The scattering parameter of the finite-range potential (1 − r⁴)² in four dimensions, ℓ = 0, bounded by its Born series

In the continuum in four dimensions, H = −∇² + g v(r) (ħ = 1, mass ½), with v(r) = (1 − r⁴)² for r < 1 and v = 0 beyond. At zero energy and ℓ = 0 the radial function R approaches 1 − a/r². How tightly do N Born terms confine a at g = −9.1 and g = 60, and what changes with ℓ = 1?

Bounds are rounded outwards (lower ones down, upper ones up), as is the limit on the eigenvalues x, but coefficients in formulas go to the nearest. Percentages, except shares of μ, come from the printed numbers.

Expand R = Σ(−g)ⁿfₙ from the free solution f₀ = 1. Later orders are bounded and solve −fₙ₊₁″ − 3fₙ₊₁′/r = v fₙ with fₙ₊₁′(1) = −2fₙ₊₁(1). Then a = m₀g − m₁g² + m₂g³ − …, with mₙ = fₙ₊₁(1).

v f₀ = 1 − 2r⁴ + r⁸
f₁ = 2/15 − r²/8 + r⁶/24 − r¹⁰/120
m₀ = 1/24 ≈ 0.04166667
v f₁ = 2/15 − r²/8 − 4r⁴/15 + 7r⁶/24 + 2r⁸/15 − 13r¹⁰/60 + 7r¹⁴/120 − r¹⁸/120
f₂ = 83/6400 − r²/60 + r⁴/192 + r⁶/180 − 7r⁸/1920 − r¹⁰/900 + 13r¹²/10080 − 7r¹⁶/34560 + r²⁰/52800
m₁ = 71/20790 ≈ 0.003415103
m₂ = 189361/638668800, m₃ ≈ 0.00002598933, m₄ ≈ 2.282353×10⁻⁶, m₅ ≈ 2.005097×10⁻⁷, m₆ ≈ 1.761660×10⁻⁸

These are moments of a positive measure μ on the eigenvalues x of the Birman–Schwinger kernel K = √v (−∇²)⁻¹ √v, and a = ∫ g dμ/(1 + gx). Here Tr K = 2/15 ≈ 0.13333 and Tr K² = 47/5760 ≈ 0.0081597, which exceeds each x², so 0 < x < 1/11. For g > −11, Jensen's inequality for dμ shows that (g/24)/(1 + 284g/3465) is below a for repulsion and above it for attraction. For x dμ it gives a ≤ g/24 − (71g²/20790)/(1 + 0.0868182g). For (1 − 11x)dμ, whose mean is (m₁ − 11m₂)/(m₀ − 11m₁) = 98149/2618880, it gives a ≥ (61504g/8815653)/(1 + 98149g/2618880) + 0.0346900g/(1 + g/11). With m₀m₂ − m₁² ≈ 6.9095×10⁻⁷, m₀m₃ − m₁m₂ ≈ 7.0334×10⁻⁸ and m₁m₃ − m₂² ≈ 8.4799×10⁻¹⁰, the two-point Gauss rule sharpens the first formula to (g/24 + 0.000826225g²)/(1 + 0.101792g + 0.00122728g²). Decimals are shown rounded, while these formulas, the Born sums and the bounds use unrounded ones. The tables use such rules for N moments, fixing nodes at the ends of the range as needed (Radau, Lobatto), and gaps are relative to a as found by direct integration.

At g = −9.1 the sector has no bound state, since 9.1 < 11:
N | Born sum | lower | upper | gap
1 | −0.3792 | −2.20 | −0.37 | 103%
2 | −0.6620 | −2.02 | −1.49 | 30%
3 | −0.8854 | −1.93 | −1.726 | 11%
4 | −1.064 | −1.853 | −1.7724 | 4.5%
5 | −1.206 | −1.7806 | −1.773939 | 0.38%
6 | −1.320 | −1.77443 | −1.7740296 | 0.023%
7 | −1.411 | −1.7740391 | −1.774031286 | 0.00044%
Direct integration (uncertified) gives −1.774031336, so the four-term sum misses by 40% and the Gauss rule by 0.092%.

At g = 60 the series diverges, its radius being below m₀/m₁ ≈ 12.20:
N | Born sum | lower | upper | gap
1 | 2.500 | 0.387 | 2.50 | 442%
2 | −9.794 | 0.422 | 0.596 | 36%
3 | 54.25 | 0.451 | 0.520 | 14%
4 | −282.6 | 0.4749 | 0.505 | 6.3%
5 | 1492 | 0.4756 | 0.47888 | 0.69%
6 | −7863 | 0.477920 | 0.47868 | 0.16%
7 | 41450 | 0.477932 | 0.477995 | 0.013%
Direct integration (uncertified) gives 0.477985, so the upper bound has 90% of the slack at N = 4. The hard sphere's a ≤ 1 beats the upper bound up to N = 1.

With ℓ = 1, R approaches r − a/r³, R/r = Σ(−g)ⁿfₙ, f₀ = 1 and −fₙ₊₁″ − 5fₙ₊₁′/r = v fₙ with fₙ₊₁′(1) = −4fₙ₊₁(1):
v f₀ = 1 − 2r⁴ + r⁸
f₁ = 1/15 − r²/12 + r⁶/30 − r¹⁰/140
m₀ = 1/105 ≈ 0.009523810
v f₁ = 1/15 − r²/12 − 2r⁴/15 + r⁶/5 + r⁸/15 − 11r¹⁰/70 + r¹⁴/21 − r¹⁸/140
f₂ = 289/100800 − r²/180 + r⁴/384 + r⁶/450 − r⁸/480 − r¹⁰/2100 + 11r¹²/13440 − r¹⁶/6720 + r²⁰/67200
m₁ = 53/201600 ≈ 0.0002628968
m₂ ≈ 8.335774×10⁻⁶, m₃ ≈ 2.735471×10⁻⁷
Now Tr K = 1/15 ≈ 0.066667 and Tr K² = 13/10080 ≈ 0.0012897, so 0 < x < 1/27. For g > −27, 0.00419006g/(1 + 0.0155966g) + 0.00533375g/(1 + g/27) ≤ a ≤ g/105 − (53g²/201600)/(1 + 0.0317074g). At g = −9.1 that is −0.11765 ≤ a ≤ −0.11726, around the integrated −0.1174062, a gap of 0.33% instead of 11%. The Gauss rule (g/105 + 0.000120668g²)/(1 + 0.0402743g + 0.000236482g²) gives a ≤ −0.1174026. Numerically, the largest x is 1/30.02 instead of 1/11.38, and its share of μ 77% instead of 92%.